Classical spins with compass and Dzyaloshinskii–Moriya terms on the NbO net, with J₁, K₁, D₁ and J₂

The infinite NbO net consists of the integer points (x, y, z) with one or two odd coordinates, with metric R² = x² + y² + z². Each site has a classical unit vector S in three dimensions, and each pair of class 1 has the energy J₁ S·S′ + K₁(n·S)(n·S′) + D₁ n·(S×S′) and each pair of class 2 has the energy J₂ S·S′. For the separation (x, y, z) from S to S′, n is the shortest integer vector along it.

class | R² | example | pairs per site
1 | 1 | (1,0,0) to (1,1,0) | 2
2 | 2 | (1,0,0) to (0,1,0) | 4

Bound the ground-state energy per site, E₀, for (J₁, K₁, D₁, J₂) = (4, −6, −1, 2), (1, −3, −6, −2), (5, −5, −6, 1) and (3, −1, 5, 3).

Decimal bounds are rounded outwards (lower ones down, upper ones up). Gaps come from the printed bounds.

The Luttinger–Tisza method relaxes |S| = 1 on every site to ⟨|S|²⟩ = 1 on average. The energy is then a quadratic form in Fourier modes, so E₀ ≥ min λ(k), where λ is the lowest eigenvalue of Λ = ½ Σ M e^(ik·r), summed over the separations r from one sublattice to another, with M the matrix of a bond S·MS′. Here k·r = ux + vy + wz, and the sublattices are those of (0,0,1), (0,1,0) and (1,0,0). The nonzero upper entries are
Λ(1x,2x) = J₁ cos u + K₁ cos u + 2J₂ cos v cos w
Λ(1x,3x) = Λ(1z,3z) = J₁ cos v + 2J₂ cos u cos w
Λ(1x,3z) = −D₁ i sin v
Λ(1y,2y) = Λ(1z,2z) = J₁ cos u + 2J₂ cos v cos w
Λ(1y,2z) = D₁ i sin u
Λ(1y,3y) = J₁ cos v + K₁ cos v + 2J₂ cos u cos w
Λ(1z,2y) = −D₁ i sin u
Λ(1z,3x) = D₁ i sin v
Λ(2x,3x) = Λ(2y,3y) = J₁ cos w + 2J₂ cos u cos v
Λ(2x,3y) = D₁ i sin w
Λ(2y,3x) = −D₁ i sin w
Λ(2z,3z) = J₁ cos w + K₁ cos w + 2J₂ cos u cos v

Symmetric points of the zone, with some exact eigenvalues, are:
k₁ = (0°, 0°, 0°): −J₁ − K₁ − 2J₂ (×3), and six more
k₂ = (180°, 0°, 0°): J₁ + K₁ − 2J₂ (×3), and six more
k₃ = (90°, 90°, 0°): −J₁, J₁, and seven more
k₄ = (90°, 90°, 90°): −D₁ (×3), 0, D₁ (×3), and two more

For (4, −6, −1, 2), the largest singular value of M is √17 in class 1 and 2 in class 2, so term by term E₀ ≥ −2·√17 − 4·2 ≥ −16.25.
In floating point, λ = −10.3578, −6, −4.2426, −1.7321 at the symmetric points. The least found is −10.4358, at k = (11.5°, 0°, 0°). A grid of N steps along each reciprocal period misses at most B(2π/N)²/8, where B sums bounds on Λ's second derivatives in those phases. With B = 27/2, the grids N = 8, 64, 8192 (refined only where needed, in interval arithmetic) have the least λ = −10.3578, −10.4357, −10.43578, and so prove E₀ ≥ −11.40, −10.452, −10.4358, in 4 s. The eigenvector there would need |S|² in about the ratio 1 : 1 : 0.57 on the sublattices.
Noncoplanar spins with periods (1,1,1), (1,−1,1), (−1,1,1), pointing along [295,−191,−191] at (1,0,0); [−191,295,−191] at (0,1,0); [−191,−191,295] at (0,0,1), have energies per site, coupling by coupling, of (−3.81076, −2.73630, 0, −3.81076) and E ≤ −10.3578. So −10.4358 ≤ E₀ ≤ −10.3578. Relative to the size of the upper bound, the gaps were 57% (terms) and 0.75% (Luttinger–Tisza).

For (1, −3, −6, −2), the largest singular value of M is √37 in class 1 and 2 in class 2, so term by term E₀ ≥ −2·√37 − 4·2 ≥ −20.17.
Here λ = −8.1962, −8.1414, −8.5440, −10.3923 at the symmetric points. The least found is −10.3923, at k₄. With B = 33/2, the grids N = 8, 64, 8192 each have the least λ = −10.3923, and so prove E₀ ≥ −11.7, −10.413, −10.3924, in 2 s.
Noncoplanar spins, optimized in the 12-site cell with periods (0,2,0), (2,0,−2), (1,1,3) (directions not listed), have energies (−1.4766, 1.1797, −4.5594, −4.7546) and E ≤ −9.6109. So −10.3924 ≤ E₀ ≤ −9.6109. The gaps were 110% (terms) and 8.1% (Luttinger–Tisza).

For (5, −5, −6, 1), the largest singular value of M is √61 in class 1 and 1 in class 2, so term by term E₀ ≥ −2·√61 − 4·1 ≥ −19.63.
Here λ = −8.9499, −3.3589, −9.8489, −10.3923 at the symmetric points. The least found is −11.9518, at k = (42.3°, 42.3°, 42.3°). With B = 39/2, the grids N = 8, 64, 8192 have the least λ = −11.9409, −11.9480, −11.95178, and so prove E₀ ≥ −13.5, −11.972, −11.9518, in 7 s. The eigenvector there is elliptical, with axis ratio 0.66 on the first sublattice.
Noncoplanar spins, optimized in the 12-site cell with periods (1,1,1), (1,−1,1), (4,0,−4) (directions not listed), have energies (−3.72859, −1.76495, −4.51348, −1.26347) and E ≤ −11.2704. So −11.9518 ≤ E₀ ≤ −11.2704. The gaps were 74% (terms) and 6.0% (Luttinger–Tisza).

For (3, −1, 5, 3), the largest singular value of M is √34 in class 1 and 3 in class 2, so term by term E₀ ≥ −2·√34 − 4·3 ≥ −23.67.
Here λ = −9.3417, −4, −7.6811, −8.6603 at the symmetric points. The least found is −11.8955, at k = (58.5°, 0°, 0°). With B = 21, the grids N = 8, 64, 8192 have the least λ = −11.7379, −11.8910, −11.89549, and so prove E₀ ≥ −13.4, −11.917, −11.8955, in 4 s. The eigenvector there would need |S|² = (1.49, 1.49, 0.02) on the sublattices.
Noncoplanar spins, optimized in the 12-site cell with periods (1,1,1), (1,−1,1), (4,0,−4) (directions not listed), have energies (−2.2140, −0.2663, −3.9122, −3.9639) and E ≤ −10.3564. So −11.8955 ≤ E₀ ≤ −10.3564. The gaps were 129% (terms) and 15% (Luttinger–Tisza).